Weighted clusters for the spin-1/2 XXZ model on the square-kagome lattice with centred squares, J = (−1, −1, −1), Δ = −4

Spins 1/2 sit on the infinite square-kagome lattice with centred squares. Its 2D cell has seven sites (A1 to A4, B1, B2, C), and B1(0,−1) is B1 shifted by (0,−1) cells. Each cell's 16 bonds form three symmetry classes:
class 1, J₁ = −1: A1–B1, A1–B2, A2–B1(0,−1), A2–B2(1,0), A3–B1(0,−1), A3–B2, A4–B1, A4–B2(1,0) (making a connected net)
class 2, J₂ = −1: A1–A3, A1–A4, A2–A3, A2–A4 (making squares)
class 3, J₃ = −1: A1–C, A2–C, A3–C, A4–C (spokes, making four-arm stars)
H = Σ J (SˣᵢSˣⱼ + SʸᵢSʸⱼ + Δ SᶻᵢSᶻⱼ) counts each bond once, with Δ = −4 and ħ = 1. Bound the ground-state energy per site, e.

Bounds are rounded outwards (lower ones down, upper ones up). Gaps and percentages come from the printed numbers.

Let t₁, t₂, t₃ be the means of ⟨SˣSˣ + SʸSʸ⟩ over each class and z₁, z₂, z₃ those of ⟨SᶻSᶻ⟩ over each class. Then e = −(8/7)t₁ − (4/7)t₂ − (4/7)t₃ + (32/7)z₁ + (16/7)z₂ + (16/7)z₃. One bond splits by its total Sᶻ, with levels −1.5, −0.5, 1. Term by term, e ≥ −(16/7) × 1.5 > −3.4286.

Any state bounds e from above. These repeat a unit along the given cell vectors, perhaps with commuting or disjoint gates on top, so that interval arithmetic can evaluate them on the infinite lattice.
optimized unit | repeated by | e ≤
seven unentangled spins | (1,0) (0,1) | −1.1428
seven spins with 16 commuting gates exp(−iθSᶻSᶻ), one a bond, in local axes | (1,0) (0,1) | −1.2176
one 14-site cluster | (1,0) (0,2) | −1.2037
one 14-site cluster joined by three 4-site gates | (1,0) (0,2) | −1.2196

For Anderson's cluster bound, spread one cell's total couplings, −8 for t₁, −4 for t₂, −4 for t₃, 32 for z₁, 16 for z₂ and 16 for z₃, over the matching terms in a cluster, to make an operator W. Averaged over its symmetry copies, ⟨W⟩ = 7e in the ground state, so e ≥ λ/7 for its lowest eigenvalue λ. The weights can be tuned, and other terms added with weights that cancel over equivalent places, since neither changes that average. These are six of 50 clusters tried with tuned weights, each the best trade-off of bound and simplicity in its size range, except III, picked as a weaker contrast:
I, A1 with its five neighbours: A1, C, A3, A4, B1, B2
II, a triangle with three of its five neighbours and two further sites: A1, A4, C, B1, A2, A3, A2(0,1), A3(0,1)
III, C with its four neighbours and four further sites: C, A1, A2, A3, A4, B1, B2, B1(0,−1), B2(1,0)
IV, a triangle with its five neighbours and two further sites: A1, A4, C, B1, A2, A3, B2, B2(1,0), A2(0,1), A3(0,1)
V, a triangle with its five neighbours and four further sites: A1, A4, C, B1, A2, A3, B1(0,−1), A2(0,1), A3(0,1), C(0,1), B2, B2(1,0)
VI, a triangle with its five neighbours and six further sites: A1, A4, C, B1, A2, A3, B1(0,−1), A2(0,1), A3(0,1), C(0,1), B2, B2(1,0), A1(0,−1), A4(0,−1)

The table has certified lower bounds on e, with the number of free weights in brackets. The gap is from a row's best bound to the best trial state's energy, relative to that energy's magnitude, 1.2196.
cluster | sites | bonds by class | equal weights | tuned weights | added pair terms | added four-site terms | gap | seconds
I | 6 | 4+2+3 | −1.4905 | −1.3891 (4) | none free | −1.3783 (7) | 13% | 0.3
II | 8 | 4+5+4 | −1.4905 | −1.2818 (10) | none free | −1.2740 (37) | 4.5% | 1
III | 9 | 8+4+4 | −1.3394 | none free | none free | none free | 9.8% | 0.2
IV | 10 | 8+5+4 | −1.3733 | −1.2687 (14) | −1.2618 (20) | not run | 3.5% | 1
V | 12 | 10+5+6 | −1.3566 | −1.2572 (18) | −1.2498 (36) | not run | 2.5% | 6
VI | 14 | 12+6+6 | −1.3719 | −1.2494 (22) | −1.2456 (56) | not run | 2.1% | 34
On VI, tuned weights close 80% of the gap from −1.3719 and added pair terms 2.5%. The 8 sites of II beat the 9 of III by 0.0654.

Number the sites of II from 1 to 8. Each row's terms share its weight evenly.
for | terms | equal weight | mean in a ground state of that W | tuned weight
t₁ | 1–4, 2–4 | −4 | 0.087 | −3.46
t₁ | 4–7, 4–8 | −4 | 0.109 | −4.54
t₂ | 1–2 | −0.8 | 0.045 | 1.01
t₂ | 1–6, 2–5 | −1.6 | 0.118 | −5.86
t₂ | 5–6 | −0.8 | 0.442 | 0.1
t₂ | 7–8 | −0.8 | 0.015 | 0.75
t₃ | 1–3, 2–3 | −2 | 0.168 | −3.88
t₃ | 3–5, 3–6 | −2 | 0.204 | −0.12
z₁ | 1–4, 2–4 | 16 | −0.214 | 24.56
z₁ | 4–7, 4–8 | 16 | −0.235 | 7.44
z₂ | 1–2 | 3.2 | 0.196 | 13.05
z₂ | 1–6, 2–5 | 6.4 | −0.031 | −2.29
z₂ | 5–6 | 3.2 | −0.201 | 2.4
z₂ | 7–8 | 3.2 | 0.235 | 2.84
z₃ | 1–3, 2–3 | 8 | −0.185 | 7.07
z₃ | 3–5, 3–6 | 8 | −0.024 | 8.93
Equal weights let z₂ be −0.201 on 5–6 but 0.235 on the equivalent 7–8. Tuning gives these two terms the weights 2.4 and 2.8, and both means become −0.020 in a mixture of the tuned W's lowest states. For total Sᶻ = 0, 1, 2, 3, 4, W's lowest levels are −8.9728, −8.9718, −8.7294, −0.6917, 16.0000. With these rounded weights, interval Cholesky factorization proves W ≥ −8.9729, so e ≥ −1.2819. The table's −1.2818 comes from a separate certificate, with the weights tuned to seven decimals.

The best lower bound is the table's entry for VI with added pair terms, whose certificate isn't printed. So −1.2456 ≤ e ≤ −1.2196, which is 0.0768 to 0.1028 below the unentangled state's −1.1428. Diagonalizing 14 sites with periods (1,1) (1,−1) gives an uncertified −1.2426.
uncertified mean | optimum of cluster VI | best trial state | difference × coefficient in e
t₁ | 0.1918 | 0.0838 | 0.1234
t₂ | 0.1680 | 0.0181 | 0.0857
t₃ | 0.1945 | 0.0994 | 0.0543
z₁ | −0.1355 | −0.2297 | −0.4306
z₂ | 0.0437 | 0.2247 | 0.4137
z₃ | −0.1310 | −0.2275 | −0.2206
The last column adds up to 0.0259, which differs from cluster VI's gap of 0.0260 owing to rounding.

Retuning cluster V, without added terms, at other values of Δ gives these bounds, beside some of its uncertified means:
Δ | e ≥ | z₁ | z₂ | z₃
−7 | −2.0447 | −0.24 | 0.24 | −0.24
−6 | −1.7677 | −0.24 | 0.24 | −0.24
−5 | −1.4963 | −0.23 | 0.22 | −0.23
−3 | −1.0639 | −0.11 | −0.002 | −0.10
−2 | −0.9000 | −0.08 | −0.03 | −0.07
0 | −0.6481 | −0.05 | −0.04 | −0.04
Used as a trial state at another Δ, the original ground state has energy e + (−(8/7)z₁ − (4/7)z₂ − (4/7)z₃)(Δ + 4), which can't be below that row's bound. Since e ≤ −1.2196, Δ = −2 gives (8/7)z₁ + (4/7)z₂ + (4/7)z₃ ≤ (−0.9000 + 1.2196)/(−2) ≤ −0.159 and Δ = −6 gives (8/7)z₁ + (4/7)z₂ + (4/7)z₃ ≥ (−1.7677 + 1.2196)/2 ≥ −0.275.